Seven particles with a power-law potential: the lowest level of each permutation symmetry

Seven particles of equal mass move in the three-dimensional continuum at zero total momentum, with H = Σpᵢ²/2m + Σv(rᵢⱼ) over 21 pairs and v(r) = r⁶. Units are ħ = m = 1. Functions of their positions are sorted by Young diagrams, from the symmetric [7] to the antisymmetric [1,1,1,1,1,1,1]. Bound the bottom E of the spectrum for each diagram. Which orderings follow?

Bounds and ranges are rounded outwards (lower ends down, upper ends up). Gaps come from the printed numbers.

Pairs. At zero total momentum H is the sum over pairs of ap² + v with a = 2/7 (Hall–Post), so an even pair is above that operator's lowest even level, and an odd pair above its lowest odd one. These are at least 1.695 and 3.308. On average, even pairs outnumber odd ones by the diagram's content, Σ(column − row).
Stars. H is also half the sum, over each choice of a central particle, of the others moving independently around it in ap² + v with a = 1/6 (Lévy-Leblond). They must fill its levels as if each column of the diagram were one kind of fermion. Let Fₙ be the sum of the lowest n states; labels such as 1p count the levels within a partial wave. A column of length n then contributes [(7 − n)Fₙ + nFₙ₋₁]/2. The lowest states are at or above 1.131 (1s), 2.208 (1p ×3) and 3.483 (1d ×5).
diagram | content | even, odd pairs | pairs: E ≥
[7] | 21 | 21, 0 | 35.59
[6,1] | 14 | 17.5, 3.5 | 41.24
[5,2] | 9 | 15, 6 | 45.27
[5,1,1] | 7 | 14, 7 | 46.88
[4,3] | 6 | 13.5, 7.5 | 47.69
[4,2,1] | 3 | 12, 9 | 50.11
[4,1,1,1] | 0 | 10.5, 10.5 | 52.53
[3,3,1] | 1 | 11, 10 | 51.72
[3,2,2] | −1 | 10, 11 | 53.33
[3,2,1,1] | −3 | 9, 12 | 54.95
[3,1,1,1,1] | −7 | 7, 14 | 58.17
[2,2,2,1] | −6 | 7.5, 13.5 | 57.37
[2,2,1,1,1] | −9 | 6, 15 | 59.79
[2,1,1,1,1,1] | −14 | 3.5, 17.5 | 63.82
[1,1,1,1,1,1,1] | −21 | 0, 21 | 69.46
Stars beat pairs for none of these; for [1,1,1,1,1,1,1] they give 3.5 F₆ ≥ 51.52.

Upper bounds come from one determinant for each column, a product that has exactly that symmetry because the columns fill nested sets of oscillator orbitals, the lowest being exp(−r²/2s), filled in the order x, y, z, xx, xy, xz, yy, …. With Q quanta, their internal kinetic energy is (Q + 9)/2s, and their potential energy is a sum of Talmi integrals Iₖ, the means of v in the densities r²ᵏ exp(−r²/2s). As v is convex in r², any tangent α + λr² lies below it, and that solvable problem bounds E from the same side (envelope theory). The gap to the best lower bound is relative to the trial state's kinetic energy.
diagram | Q | ⟨V⟩ | s | E ≤ | envelope: E ≥ | gap
[7] | 0 | 21I₀ | 0.161 | 37.16 | 26.45 | 5.6%
[6,1] | 1 | (35/2)I₀ + (7/2)I₁ | 0.154 | 43.21 | 30.98 | 6.1%
[5,2] | 2 | (59/4)I₀ + (11/2)I₁ + (3/4)I₂ | 0.148 | 49.49 | 35.74 | 11%
[5,1,1] | 2 | 14I₀ + 7I₁ | 0.149 | 49.07 | 35.74 | 5.9%
[4,3] | 3 | (51/4)I₀ + 6I₁ + (9/4)I₂ | 0.143 | 55.96 | 40.73 | 20%
[4,2,1] | 3 | (23/2)I₀ + (17/2)I₁ + I₂ | 0.145 | 55.34 | 40.73 | 13%
[4,1,1,1] | 3 | (21/2)I₀ + (21/2)I₁ | 0.146 | 54.83 | 40.73 | 5.6%
[3,3,1] | 4 | (39/4)I₀ + (17/2)I₁ + (11/4)I₂ | 0.14 | 61.82 | 45.92 | 22%
[3,2,2] | 4 | 9I₀ + 10I₁ + 2I₂ | 0.141 | 61.47 | 45.92 | 18%
[3,2,1,1] | 4 | (33/4)I₀ + (23/2)I₁ + (5/4)I₂ | 0.142 | 61.11 | 45.92 | 13%
[3,1,1,1,1] | 5 | (27/4)I₀ + (109/8)I₁ − 2I₂ + (21/8)I₃ | 0.135 | 69.06 | 51.32 | 21%
[2,2,2,1] | 5 | 6I₀ + (25/2)I₁ + (5/2)I₂ | 0.139 | 67.28 | 51.32 | 20%
[2,2,1,1,1] | 6 | (81/16)I₀ + (231/16)I₁ − (33/16)I₂ + (57/16)I₃ | 0.132 | 75.76 | 56.92 | 28%
[2,1,1,1,1,1] | 7 | (25/8)I₀ + (67/4)I₁ − (35/8)I₂ + (11/2)I₃ | 0.129 | 82.74 | 62.70 | 31%
[1,1,1,1,1,1,1] | 9 | (157/8)I₁ − (31/4)I₂ + (73/8)I₃ | 0.124 | 96.52 | 74.82 | 30%

What follows. The bounds order 71 of the 105 pairs of diagrams, through chains of these steps: [7] is below [6,1]; [6,1] is below [5,2], [5,1,1] and [4,3]; [5,2] and [5,1,1] are below [4,2,1], [4,1,1,1], [3,3,1] and [3,2,2]; [4,3] and [4,2,1] are below [3,1,1,1,1], [2,2,2,1], [2,2,1,1,1] and [2,1,1,1,1,1]; [4,1,1,1] is below [3,2,1,1], [3,1,1,1,1], [2,2,2,1] and [2,2,1,1,1]; [3,3,1], [3,2,2] and [3,2,1,1] are below [2,1,1,1,1,1] and [1,1,1,1,1,1,1]; and more. The step from [7] to [6,1] costs between 4.0 and 7.7.